Weighted clusters for the transverse-field Ising antiferromagnet on a four-coordinated trigonal net, J = (1, 0.4), h = 1

Spins 1/2 with Pauli matrices X, Y, Z sit on an infinite four-coordinated trigonal net. Its 3D cell has six sites (A1 to A6), and A4(1,0,0) is A4 shifted by (1,0,0) cells. Each cell's twelve bonds form two symmetry classes:
class 1, J₁ = 1: A1–A5, A1–A6, A2–A3, A2–A4(1,0,0), A3–A4, A5–A6(−1,0,0) (making chains)
class 2, J₂ = 0.4: A1–A2, A1–A2(0,0,1), A3–A6(0,−1,0), A3–A6(−1,0,−1), A4–A5, A4–A5(0,−1,0) (making chains)
H = Σ J ZᵢZⱼ − h Σ Xᵢ counts each bond once, with h = 1. Bound the ground-state energy per site, e.

Bounds are rounded outwards (lower ones down, upper ones up). Unless stated otherwise, gaps and percentages come from the printed numbers.

Let z₁, z₂ be the means of ⟨ZZ⟩ over each class and x that of ⟨X⟩ over the sites. Then e = z₁ + 0.4 z₂ − x. A site's X term anticommutes with its half of its bonds, of norm 1.4. Their squares add, so e ≥ −√(1² + 1.4²) ≥ −1.7205.

Any state bounds e from above. These repeat a unit along the given cell vectors, perhaps with commuting or disjoint gates on top, so that interval arithmetic can evaluate them on the infinite lattice.
optimized unit | repeated by | e ≤
24 unentangled spins | (2,−1,0) (1,−1,2) (0,1,0) | −1.2686
twelve spins with 24 commuting gates exp(−iθSᶻSᶻ), one a bond, in local axes | (1,0,−1) (1,−1,1) (0,1,0) | −1.2891
two 12-site clusters | (2,−1,0) (1,0,1) (1,−2,1) | −1.2878
one 12-site cluster joined by two 4-site gates | (1,0,−1) (1,−1,1) (0,1,0) | −1.2934

For Anderson's cluster bound, spread one cell's total couplings, 6 for z₁, 2.4 for z₂ and −6 for x, over the matching terms in a cluster, to make an operator W. Averaged over its symmetry copies, ⟨W⟩ = 6e in the ground state, so e ≥ λ/6 for its lowest eigenvalue λ. The weights can be tuned, and other terms added with weights that cancel over equivalent places, since neither changes that average. These are five of 38 clusters tried with tuned weights, each the best trade-off of bound and simplicity in its size range, except IV, picked as a weaker contrast:
I, A1 with two of its four neighbours and two further sites: A1, A5, A6, A3(0,1,0), A4(0,1,0)
II, a class-2 bond with four of its six neighbours and two further sites: A1, A2, A3, A6, A5, A4(1,0,0), A4, A5(1,0,0)
III, a class-1 bond with four of its six neighbours and five further sites: A1, A5, A2, A4, A3, A6, A6(−1,0,0), A2(−1,0,0), A4(1,0,0), A1(−1,0,0), A5(1,0,0)
IV, A1 with its four neighbours and six further sites: A1, A5, A6, A2, A2(0,0,1), A5(1,0,0), A6(−1,0,0), A3(0,0,1), A4(1,0,0), A3(0,1,0), A4(0,1,0)
V, a class-1 bond with its six neighbours and five further sites: A1, A5, A2, A4, A3, A6, A6(−1,0,0), A2(0,0,1), A4(0,1,0), A2(−1,0,0), A4(1,0,0), A1(−1,0,0), A5(1,0,0)

The table has certified lower bounds on e, with the number of free weights in brackets. The gap is from a row's best bound to the best trial state's energy, relative to that energy's magnitude, 1.2934.
cluster | sites | bonds by class | equal weights | tuned weights | added pair terms | added three-site terms | gap | seconds
I | 5 | 3+2 | −1.4390 | −1.4261 (3) | −1.4185 (5) | none free | 9.7% | 0.1
II | 8 | 6+3 | −1.4098 | −1.3830 (6) | −1.3482 (21) | −1.3466 (67) | 4.1% | 2
III | 11 | 9+4 | −1.3901 | −1.3664 (10) | −1.3303 (53) | not run | 2.9% | 7
IV | 11 | 7+6 | −1.4214 | −1.3738 (10) | −1.3324 (47) | not run | 3.0% | 9
V | 13 | 9+6 | −1.4473 | −1.3644 (12) | −1.3209 (72) | not run | 2.1% | 67
On V, tuned weights close 54% of the gap from −1.4473 and added pair terms 28%.

Number the sites of III from 1 to 11. Each row's terms share its weight evenly.
for | terms | equal weight | mean in a ground state of that W | tuned weight
z₁ | 1–2 | 2/3 | −0.614 | 1.2
z₁ | 1–6, 2–7 | 4/3 | −0.562 | 1.2
z₁ | 3–5, 4–5 | 4/3 | −0.610 | 2
z₁ | 3–9, 4–8 | 4/3 | −0.549 | 1
z₁ | 6–11, 7–10 | 4/3 | −0.520 | 0.6
z₂ | 1–3, 2–4 | 1.2 | −0.264 | 2
z₂ | 8–10, 9–11 | 1.2 | −0.462 | 0.4
x | 1, 2 | −12/11 | 0.630 | −2.2
x | 3, 4 | −12/11 | 0.636 | −1.9
x | 5 | −6/11 | 0.642 | −0.8
x | 6, 7 | −12/11 | 0.693 | −0.7
x | 8, 9 | −12/11 | 0.718 | −0.3
x | 10, 11 | −12/11 | 0.734 | −0.1
Equal weights let x be 0.630 on site 1 but 0.734 on the equivalent site 10. Tuning gives these two terms the weights −1.1 and −0.050, and both means become 0.681 in a mixture of the tuned W's lowest states. With these rounded weights, interval Cholesky factorization proves W ≥ −8.1987, so e ≥ −1.3665. The table's −1.3664 comes from a separate certificate, with the weights tuned to seven decimals.

That optimum still tells apart operators that the lattice makes equivalent. Added terms equalize the sets (a), (b) and (c) in turn, each the best of up to four tried, using eight of the 43 further free weights.
set | added terms | mean just before its turn | weight
(a) | Z₁Z₇, Z₂Z₆ | 0.462 | 0.78
(a) | Z₁Z₁₁, Z₂Z₁₀ | 0.290 | −0.61
(a) | Z₃Z₄ | 0.279 | −0.67
(a) | Z₅Z₉, Z₅Z₈ | 0.490 | 0.5
(b) | Z₁Z₅, Z₂Z₅ | 0.118 | −0.16
(b) | Z₃Z₆, Z₄Z₇ | 0.209 | 0.33
(b) | Z₇Z₈, Z₆Z₉ | −0.046 | −0.17
(c) | Y₁Y₇, Y₂Y₆ | −0.006 | 0.3
(c) | Y₁Y₁₁, Y₂Y₁₀ | −0.082 | −0.11
(c) | Y₃Y₄ | −0.093 | −0.16
(c) | Y₅Y₉, Y₅Y₈ | −0.069 | −0.03
The 13 earlier weights are now 2.03, 1.75, 0.94, 1.39, −0.11, 2.17, 0.23, −3.25, −2.32, −0.01, −0.12, −0.18, −0.12. With this rounding, W ≥ −8.0261, so e ≥ −1.3377, a gain of 0.0288. With unrounded weights, the three steps bring 72%, 21% and 7% of the gain. The table's −1.3303 comes from a separate certificate, with all 53 free weights tuned to seven decimals.

The best lower bound is the table's entry for V with added pair terms, whose certificate isn't printed. So −1.3209 ≤ e ≤ −1.2934, which is 0.0248 to 0.0523 below the unentangled state's −1.2686. Diagonalizing 12 sites with periods (1,0,1) (1,−1,0) (0,1,−1) gives an uncertified −1.2978.
uncertified mean | optimum of cluster V | best trial state | difference × coefficient in e
z₁ | −0.5827 | −0.6382 | −0.0555
z₂ | −0.1785 | −0.1135 | 0.0260
x | 0.6666 | 0.6099 | 0.0567
The last column adds up to 0.0272, which differs from cluster V's gap of 0.0275 owing to rounding.

Retuning cluster III, without added terms, at other values of h gives these bounds, beside its uncertified means:
h | e ≥ | z₁ | z₂ | x
0.25 | −1.0209 | −0.96 | −0.04 | 0.17
0.5 | −1.0903 | −0.82 | −0.20 | 0.39
0.75 | −1.2103 | −0.65 | −0.34 | 0.56
1.25 | −1.5481 | −0.45 | −0.35 | 0.77
1.5 | −1.7480 | −0.38 | −0.32 | 0.83
2 | −2.1821 | −0.28 | −0.24 | 0.90
Used as a trial state at another h, the original ground state has energy e + (−x)(h − 1), which can't be below that row's bound. Since e ≤ −1.2934, h = 2 gives x ≤ (−2.1821 + 1.2934)/(−1) ≤ 0.889 and h = 0.5 gives x ≥ (−1.0903 + 1.2934)/0.5 ≥ 0.406.